Weighted clusters for a compass–Heisenberg-type model on a bond-depleted square lattice, K = (−1, −1), J = −0.2

Spins 1/2 with Pauli matrices σ = (X, Y, Z) sit on an infinite square lattice with 1/4 of its bonds removed. Its 2D cell has eight sites (A1 to A4, B1 to B4), and A4(1,−1) is A4 shifted by (1,−1) cells. Each cell's twelve bonds form two symmetry classes:
class 1, K₁ = −1: x-bonds A1–B2, A2–B3, A3–B1, A4–B4; y-bonds A1–B1, A2–B4, A3–B2, A4–B3 (making squares)
class 2, K₂ = −1: x-bonds A1–A2, A3–A4(1,−1); y-bonds A1–A4(1,0), A2–A3(0,1) (making squares)
H = Σ K σᵞᵢσᵞⱼ + J Σ σᵢ·σⱼ counts each bond once, with J = −0.2. Here γ is the bond's own axis. Bound the ground-state energy per site, e.

Bounds are rounded outwards (lower ones down, upper ones up). Unless stated otherwise, gaps and percentages come from the printed numbers.

Let k₁, k₂ be the means of ⟨σᵞσᵞ⟩ over each class and c₁, c₂ those of ⟨σ·σ⟩ over each class. Then e = −k₁ − 0.5 k₂ − 0.2 c₁ − 0.1 c₂. A symmetry that permutes the bonds' axes permutes X, Y and Z with them, by a rotation that includes time reversal if the permutation is odd. One bond is diagonal in Bell states, with levels 1.6, 0.8, −1.2, −1.2. Term by term, e ≥ −(3/2) × 1.2 = −1.8000.

Any state bounds e from above. These repeat a unit along the given cell vectors, perhaps with commuting or disjoint gates on top, so that interval arithmetic can evaluate them on the infinite lattice.
optimized unit | repeated by | e ≤
eight unentangled spins | (1,0) (0,1) | −1.05 + 10⁻⁶
eight spins with 12 commuting gates exp(−iθSᶻSᶻ), one a bond, in local axes | (1,0) (0,1) | −1.1384
one 16-site and one 8-site cluster | (1,1) (1,−2) | −1.1344
one 16-site and one 8-site cluster joined by two 4-site gates | (1,1) (1,−2) | −1.1463

For Anderson's cluster bound, spread one cell's total couplings, −8 for k₁, −4 for k₂, −1.6 for c₁ and −0.8 for c₂, over the matching terms in a cluster, to make an operator W. Averaged over its symmetry copies, ⟨W⟩ = 8e in the ground state, so e ≥ λ/8 for its lowest eigenvalue λ. The weights can be tuned, and other terms added with weights that cancel over equivalent places, since neither changes that average. These are six of 48 clusters tried with tuned weights, each the best trade-off of bound and simplicity in its size range, except V, picked as a weaker contrast:
I, B1 with its two neighbours and two further sites: B1, A1, A3, A2, A2(0,−1)
II, A1 with its four neighbours and two further sites: A1, A2, A4(1,0), A3(0,1), B1, B2, A3
III, A1 with its four neighbours and four further sites: A1, A2, A4(1,0), A3(0,1), B1, B2, A3, A2(0,−1), A4(1,−1)
IV, A1 with its four neighbours and six further sites: A1, A2, A4(1,0), A3(0,1), B1, B2, A3, B4, B4(1,0), A2(0,−1), A4(1,−1)
V, B1 with its two neighbours and eight further sites: B1, A1, A3, A4(1,0), A4(1,−1), A2, A2(0,−1), A1(0,−1), A3(0,1), B3(1,0), B4(1,−1)
VI, a class-2 square with its eight neighbours: A1, A2, A3(0,1), A4(1,0), B1, B2, B3, B4, B1(0,1), B2(0,1), B3(1,0), B4(1,0)

The table has certified lower bounds on e, with the number of free weights in brackets. The gap is from a row's best bound to the best trial state's energy, relative to that energy's magnitude, 1.1463.
cluster | sites | bonds by class | equal weights | tuned weights | added pair terms | added four-site terms | gap | seconds
I | 5 | 2+2 | −1.2762 | none free | none free | none free | 11% | <0.1
II | 7 | 4+4 | −1.2307 | −1.2147 (4) | −1.1991 (10) | −1.1978 (17) | 4.5% | 0.2
III | 9 | 4+6 | −1.2092 | −1.1996 (6) | −1.1893 (26) | not run | 3.8% | 0.5
IV | 11 | 6+6 | −1.2738 | −1.1924 (8) | −1.1808 (39) | not run | 3.0% | 8
V | 11 | 4+8 | −1.4057 | −1.2449 (8) | −1.2268 (38) | not run | 7.0% | 9
VI | 12 | 8+4 | −1.2290 | none free | none free | not run | 7.2% | 0.4
On IV, tuned weights close 64% of the gap from −1.2738 and added pair terms 9.1%. The 11 sites of IV beat the 12 of VI by 0.0482.

Number the sites of IV from 1 to 11. Each row's terms share its weight evenly.
for | terms | equal weight | mean in a ground state of that W | tuned weight
k₁ | 1–5, 1–6 | −8/3 | 0.641 | −4.1
k₁ | 2–8, 3–9 | −8/3 | 0.944 | −0.4
k₁ | 5–7, 6–7 | −8/3 | 0.623 | −3.5
k₂ | 1–2, 1–3 | −4/3 | 0.288 | −2.3
k₂ | 2–4, 3–4 | −4/3 | 0.685 | −0.7
k₂ | 7–10, 7–11 | −4/3 | 0.608 | −1
c₁ | 1–5, 1–6 | −8/15 | 0.958 | −0.9
c₁ | 2–8, 3–9 | −8/15 | 0.985 | −0.3
c₁ | 5–7, 6–7 | −8/15 | 0.956 | −0.4
c₂ | 1–2, 1–3 | −4/15 | 0.687 | −0.7
c₂ | 2–4, 3–4 | −4/15 | 0.834 | 0.2
c₂ | 7–10, 7–11 | −4/15 | 0.907 | −0.3
Equal weights let k₁ be 0.623 on 5–7 but 0.944 on the equivalent 2–8. Tuning gives these two terms the weights −1.8 and −0.20, and both means become 0.623 in a mixture of the tuned W's lowest states. With these rounded weights, interval Cholesky factorization proves W ≥ −9.5395, so e ≥ −1.1925. The table's −1.1924 comes from a separate certificate, with the weights tuned to seven decimals.

That optimum still tells apart operators that the lattice makes equivalent. Added terms equalize the sets (a), (b) and (c) in turn, each the best of up to four tried, using six of the 31 further free weights.
set | added terms | mean just before its turn | weight
(a) | X₁X₈, Y₁Y₉ | 0.405 | −0.4
(a) | X₂X₅, Y₃Y₆ | 0.479 | 0
(a) | X₆X₁₁, Y₅Y₁₀ | 0.512 | 0.4
(b) | X₁X₄, Y₁Y₄ | 0.423 | −0.5
(b) | X₂X₃, Y₂Y₃ | 0.455 | 0
(b) | X₁₀X₁₁, Y₁₀Y₁₁ | 0.546 | 0.5
(c) | Z₁Z₂, Z₁Z₃ | −0.123 | 0
(c) | Z₂Z₄, Z₃Z₄ | −0.228 | −0.3
(c) | Z₇Z₁₁, Z₇Z₁₀ | −0.092 | 0.3
The twelve earlier weights are now −4.2, −0.5, −3.3, −2.2, −1, −0.8, −0.8, 0.2, −1, −0.5, 0.5, −0.8. With this rounding, W ≥ −9.4776, so e ≥ −1.1847, a gain of 0.0078. With unrounded weights, the three steps bring 39%, 26% and 35% of the gain. The table's −1.1808 comes from a separate certificate, with all 39 free weights tuned to seven decimals.

The best lower bound is the table's entry for IV with added pair terms, whose certificate isn't printed. So −1.1808 ≤ e ≤ −1.1463, which is 0.0963 to 0.1308 below the unentangled state's −1.05. Diagonalizing 16 sites with periods (1,1) (1,−1) gives an uncertified −1.1627.
uncertified mean | optimum of cluster IV | best trial state | difference × coefficient in e
k₁ | 0.6131 | 0.5940 | 0.0191
k₂ | 0.5778 | 0.5423 | 0.0178
c₁ | 0.9440 | 0.9530 | −0.0018
c₂ | 0.8987 | 0.9068 | −0.0008
The last column adds up to 0.0343, which differs from cluster IV's gap of 0.0345 owing to rounding.

Retuning cluster IV, without added terms, at other values of J gives these bounds, beside its uncertified means:
J | e ≥ | k₁ | k₂ | c₁ | c₂
−0.8 | −2.0616 | 0.60 | 0.57 | 0.99 | 0.97
−0.6 | −1.7682 | 0.61 | 0.57 | 0.98 | 0.96
−0.4 | −1.4776 | 0.61 | 0.57 | 0.97 | 0.94
0 | −0.9242 | 0.63 | 0.58 | 0.66 | 0.58
0.2 | −0.8290 | 0.62 | 0.58 | 0.27 | 0.22
0.6 | −0.9148 | −0.11 | −0.07 | −1.20 | −1.12
Used as a trial state at another J, the original ground state has energy e + (c₁ + 0.5 c₂)(J + 0.2), which can't be below that row's bound. Since e ≤ −1.1463, J = 0 gives c₁ + 0.5 c₂ ≥ (−0.9242 + 1.1463)/0.2 ≥ 1.110.